Bosons at fillings 2/3, 3/2 and 6 of graphene's N = 1 Landau level, with dipolar repulsion

Spinless bosons on the infinite plane are confined to graphene's N = 1 Landau level, with ν particles per flux quantum. Lengths are in magnetic lengths. Parallel dipoles stand side by side in a frozen Gaussian transverse state with oscillator length 0.15. The net contact term is tuned to zero, and the rest falls as 1/r³. The pair potential is v(r) = (4/√π) ∫₀^∞ s² exp(−s²r²) ds/(1 + 0.045s²)^(3/2). The level's form factor is F = 1 − (1/4)x, with x = k². We bound ε, the least interaction energy per particle less the uniform mean field, in this projected model.

Bounds are rounded outwards: lower ones and their terms down, and upper ones (the trial states' energies) up. Gaps and percentages come from the printed numbers.

The guiding centres Rⱼ have a structure factor s = ⟨|Σⱼ exp(ik·Rⱼ)|²⟩/N ≥ 0, averaged over angles and without the mean density's peak. Write x = k² and [f] = ∫s f exp(−x/2) dx. A particle has on average aₘ = 2ν − 2(−1)ᵐ + [Lₘ] ≥ 0 partners of relative angular momentum m, with Laguerre's Lₘ(x). The statistics make aₘ = 0 for odd m. With U = (1 − (1/4)x)² v̂/(4π), ε = ε₀ + [U]/2, where ε₀ = −½∫U exp(−x/2) dx = −1.104, rounded down. Since s ≥ 0, any W ≤ U has [W] ≤ [U]. A certificate is a W whose moment the constraints bound from below. Interval arithmetic proves each inequality for all x > 0.

ν = 2/3.
W = −0.0548L₁ − 0.0554L₃ + 0.0165L₅ + 0.0114L₆ + 0.0053L₇ = −0.077 + 0.033x + 0.2811x²/2 − 0.5231x³/6 + 0.439x⁴/24 − 0.1962x⁵/120 + 0.0485x⁶/720 − 0.0053x⁷/5040 ≤ U

x | 0.5 | 1 | 2 | 3.7 | 7 | 11.2 | 18.9
U | 1.787 | 1.246 | 0.514 | 0.011 | 0.939 | 4.831 | 17.72
W | −0.035 | 0.026 | 0.098 | 0.010 | 0.635 | 4.829 | 17.55

So [W] = 0.1996 + 0.154ν + 0.0114a₆, and ε ≥ −1.104 + 0.151 = −0.953.

ν = 3/2.
W = −0.036L₁ − 0.045L₃ + 0.009L₅ = −0.072 + 0.126x − 0.045x²/2 − 0.045x³/6 + 0.045x⁴/24 − 0.009x⁵/120 ≤ U

x | 0.5 | 1 | 2 | 3.9 | 7 | 10 | 13.7
U | 1.787 | 1.246 | 0.514 | 0.001 | 0.939 | 3.455 | 8.292
W | −0.015 | 0.026 | 0.058 | −0.002 | 0.376 | 2.688 | 8.001

So [W] = 0.144 + 0.144ν, and ε ≥ −1.104 + 0.180 = −0.924.

ν = 6.
W = −0.0375L₁ − 0.046L₃ + 0.0083L₅ = −0.0752 + 0.134x − 0.055x²/2 − 0.037x³/6 + 0.0415x⁴/24 − 0.0083x⁵/120 ≤ U

x | 0.5 | 1 | 2 | 3.9 | 7 | 10 | 13.7
U | 1.787 | 1.246 | 0.514 | 0.001 | 0.939 | 3.455 | 8.292
W | −0.016 | 0.027 | 0.059 | 0.001 | 0.389 | 2.723 | 8.276

So [W] = 0.1504 + 0.1504ν, and ε ≥ −1.104 + 0.526 = −0.578.

From above, a condensate with one vortex in each cell of area 2π has ε = νΣU(G²) exp(−G²/2), over nonzero reciprocal vectors. The triangular lattice's first shells, of six each, have G² = 4π/√3 times 1, 3 and 4, where U = 1.097, 24.01 and 42.85. The table sums all shells, unrounded, and its rectangular lattice is the best of 93 shapes tried.

State | ν = 2/3 | ν = 3/2 | ν = 6
triangular vortex lattice | 0.12 | 0.27 | 1.07
square vortex lattice | 0.10 | 0.22 | 0.88
rectangular vortex lattice, sides 1 : √3 | 0.06 | 0.13 | 0.51

Optimized lower bounds follow, first from the pair constraints up to a given m, and last with one group of them left out.

Constraints | ν = 2/3 | ν = 3/2 | ν = 6 | Time
s ≥ 0 alone | −1.11 | −1.11 | −1.11 | –
m ≤ 1 | −1.11 | −1.11 | −1.11 | 0.03 s
m ≤ 3 | −1.11 | −1.11 | −1.11 | 0.03 s
m ≤ 5 | −0.98 | −0.92 | −0.58 | 0.04 s
m ≤ 7 | −0.96 | −0.89 | −0.54 | 0.04 s
m ≤ 11 | −0.95 | −0.89 | −0.53 | 0.08 s
m ≤ 15 | −0.95 | −0.89 | −0.53 | 0.08 s
m ≤ 19 | −0.95 | −0.89 | −0.53 | 0.1 s
m ≤ 19 without the statistics' zeros | −1.11 | −1.11 | −1.11 | –
m ≤ 19 without aₘ ≥ 0 | −0.98 | −0.92 | −0.57 | –

With gaps relative to |ε₀|:
At ν = 2/3, −0.95 ≤ ε ≤ 0.06 (91%).
At ν = 3/2, −0.89 ≤ ε ≤ 0.13 (92%).
At ν = 6, −0.53 ≤ ε ≤ 0.51 (94%).

The first amplitudes at the relaxations' optima are uncertified, and 0 means under 0.0005.

m | 0 | 2 | 4 | 6
pseudopotential Vₘ | 1.47 | 0.323 | 0.0280 | 0.0117
ν = 2/3: aₘ with pair constraints | 0.42 | 2.28 | 6.31 | 0
in the best trial state | 1.79 | 2.36 | 4.68 | 0.41
ν = 3/2: aₘ with pair constraints | 2.62 | 5.27 | 12.48 | 0
in the best trial state | 4.02 | 5.31 | 10.53 | 0.93
ν = 6: aₘ with pair constraints | 14.57 | 21.53 | 44.59 | 0
in the best trial state | 16.07 | 21.24 | 42.11 | 3.71